Particular solutions in a notched octagon

The vertices are A(0, 0), B(1, 1), C(3, 1), D(5, 3), E(4, 5), F(3, 5), G(1, 4) and H(0, 2), anticlockwise. Enclose the lowest eigenvalues of the continuum −∇² with hard walls.

Bounds are rounded outwards (lower ones down, upper ones up), and the relative error ε is rounded up.

In polar coordinates about a corner, with θ = 0 on the next side and continuous across the polygon, write [ν] = J_ν(1.2r) sin νθ. If ν is a multiple of 180°/angle, this vanishes on both adjacent sides. The sum u of the terms below solves −∇²u = 1.2²u exactly, and is fitted to be small on the walls. Every fit starts from an accurate finite-element estimate of the level.

corner | angle | terms | r, θ at (2.5, 3) | value there
A | 45° | −3.79[4] | 3.905, 5.2° | −0.495
B | 225° | 0.16[4/5] + 0.72[8/5] − 1.73[12/5] − 1.51[16/5] | 2.500, 53.1° | −0.285
C | 135° | 0.76[4/3] + 0.06[8/3] | 2.062, 59.0° | 0.404
D | 108.43° | 0.48[1.660] + 2.66[3.320] | 2.500, 63.4° | −0.102
E | 116.57° | 2.47[1.544] − 1.42[3.088] | 2.500, 53.1° | 1.069
F | 153.43° | 0.6[1.173] + 0.12[2.346] + 3.92[3.519] | 2.062, 49.4° | 0.359
G | 143.13° | 1.92[1.258] + 0.61[2.515] | 1.803, 82.9° | 0.949
H | 153.43° | −0.26[1.173] + 1.84[2.346] | 2.693, 111.8° | −0.901

side | u at its midpoint, corner by corner | proved bound on its size along the side
AB | −0.0738 − 0.4316 − 0.5551 + 0.6412 + 0.1634 + 0.2465 = −0.0094 | 0.017
BC | 0.339 − 0.654 − 0.483 + 0.055 + 0.495 + 0.256 = 0.008 | 0.024
CD | 1.453 − 0.948 + 1.093 − 1.197 − 0.222 − 0.176 = 0.003 | 0.024
DE | 0.087 − 0.606 + 0.051 + 0.469 − 0.245 + 0.252 = 0.008 | 0.037
EF | −0.1746 − 0.1921 − 0.0921 + 0.4342 + 0.0166 + 0.0205 = 0.0125 | 0.018
FG | −1.3879 + 0.5356 − 0.0186 + 0.9906 + 0.2856 − 0.3962 = 0.0091 | 0.018
GH | −0.5290 + 0.8414 + 0.0738 − 0.5743 − 0.7453 + 0.9453 = 0.0119 | 0.014
HA | −0.254 − 0.327 − 0.515 + 0.953 + 0.148 = 0.005 | 0.036

On the disc of radius 1.55 about (2.5, 3), the angular mean of u is 0.998 J₀(1.2r), whose square integrates to 0.998²π×1.55²(J₀² + J₁²), with J₀ = 0.305 and J₁ = 0.582 at the rim. So ‖u‖ ≥ 1.80. Then ε = (wall maximum)√area/‖u‖ ≤ 0.037√14.5/1.80 ≤ 0.079, and Moler–Payne puts a level between 1.2²/(1 ± ε), in [1.33, 1.57]. It is λ₁, since finite elements prove λ₂ ≥ 2.94. Longer sums, with the wavenumber refitted, give:

terms | relative error ε | lower | upper | time
24 | 0.028 | 1.407 | 1.489 | 0.3 s
32 | 0.0016 | 1.4457 | 1.4504 | 0.6 s
40 | 0.00028 | 1.44765 | 1.44847 | 0.6 s
48 | 3.6×10⁻⁵ | 1.44801 | 1.44812 | 0.7 s

With one corner left out and all 40 terms placed at the others, ε is 0.060 without B (ν = 4/5), 0.028 without G (ν = 1.258), 0.026 without C (ν = 4/3), 0.015 without F (ν = 1.173), 0.012 without H (ν = 1.173), 0.0066 without E (ν = 1.544), 0.0060 without D (ν = 1.660) and 0.00034 without A (ν = 4).

Higher levels are enclosed in the same way, and numbered by finite-element bounds on their neighbours.

level | the one before ≤ | the next ≥ | ε, 48 terms | enclosure
2 | 1.45 | 4.30 | 0.00020 | 2.9595 to 2.9608
3 | 2.97 | 4.96 | 9.7×10⁻⁵ | 4.33847 to 4.33932
4 | 4.34 | 6.42 | 0.00044 | 5.0044 to 5.0089